A bulk donor with Rashba coupling, in a Zeeman field

In effective atomic units, H = ½p² + 0.2(σ_xp_y − σ_yp_x) − σ_z − 1/r, with Pauli matrices σ. Enclose E, the second level with J_z = L_z + σ_z/2 = 1/2 and even parity in z, in the 3D continuum.

Bounds are rounded outwards (lower ones down, upper ones up). Gaps and percentages come from the printed numbers.

Without the attraction, H₀ has the lowest band ½p² − √((0.2p_y)² + (0.2p_x)² + 1²). At its minimum the spin lies along the field, and the energy is E₀ = −1.

Giving 0.48p² to the attraction puts its second level in this sector, n = 2, at −0.125/0.96. Then the band of H₀ − 0.48p² starts at −1. Together, E ≥ −1.1303.

To prove E ≥ ε, show that H − ε has at most one negative eigenvalue. For a share t of the kinetic energy, write H − ε = [t(p² + λ²)/2 − 1/r] + W. The bracket is diagonal in the Sturmians, which are Coulomb functions with the common exponent λ and ⟨1/r⟩ = 1. Its entries are tλn − 1, with n = radial nodes + ℓ + 1, so only the first few are negative. If W ≥ 0, then W ≥ WP(PWP)⁻¹PW for any projector P (Aronszajn), and with P on a few Sturmians that leaves a finite matrix.

Now P takes all Sturmians with n ≤ N. The upper bound is Rayleigh–Ritz's in the same shells, with its own λ, and both are checked in interval arithmetic.
N | functions | λ | t | lower | upper | gap/binding | seconds, given λ
2 | 3 | 0.5 | 0.964 | −1.1332 | −1.1250 | 0.064 | 0.01
3 | 6 | 0.5 | 0.963 | −1.1290 | −1.12733 | 0.013 | 0.01
5 | 15 | 0.8 | 0.399 | −1.127895 | −1.127776 | 9.3e-4 | 0.01
7 | 28 | 0.8 | 0.399 | −1.1278126 | −1.1278100 | 2.0e-5 | 0.01
10 | 55 | 0.8 | 0.39 | −1.1278114887 | −1.1278114800 | 6.8e-8 | 0.01
The binding energy obeys 0.1278114800 ≤ E₀ − E ≤ 0.1278114887, and relative gaps use its lower end. The earlier lower bound falls short of the best upper one by 1.9% (shared kinetic energy).

Keeping only the lowest angular momenta, at N = 7 and the same λ, with t searched afresh:
max ℓ | its weight in ψ at N = 10 (uncertified) | lower | upper
0 | 0.9987 | −1.175 | −1.1249
1 | 0.0012 | −1.1338 | −1.12779
2 | 6.5e-5 | −1.1278215 | −1.1278097
3 | 1.3e-7 | −1.1278126 | −1.1278100
4 | 5.7e-9 | −1.1278126 | −1.1278100

The best Ritz function's moments (uncertified) are ⟨1/r⟩ ≈ 0.255, ⟨r⟩ ≈ 5.87, ⟨σ_xp_y − σ_yp_x⟩ ≈ −0.0287 and ⟨σ_z⟩ ≈ 0.998.

Other levels, bounded the same way:
sector | level | lower | upper | level − E ≥ | ≤
J_z = −1/2, even in z | 1 | −1.12984 | −1.12983 | −0.00203 | −0.00201
J_z = 3/2, even in z | 1 | −1.12883 | −1.12882 | −0.00102 | −0.00100
J_z = −3/2, even in z | 1 | −1.05760 | −1.05759 | 0.07021 | 0.07023
J_z = 1/2, even in z | 1 | −1.50915 | −1.50914 | −0.38134 | −0.38132

Varying a factor on the coupling, which leaves E₀ the same:
factor | binding at least | at most
0.3 | 0.12524 | 0.12525
0.7 | 0.12636 | 0.12637
1 | 0.12781 | 0.12782
1.4 | 0.13062 | 0.13063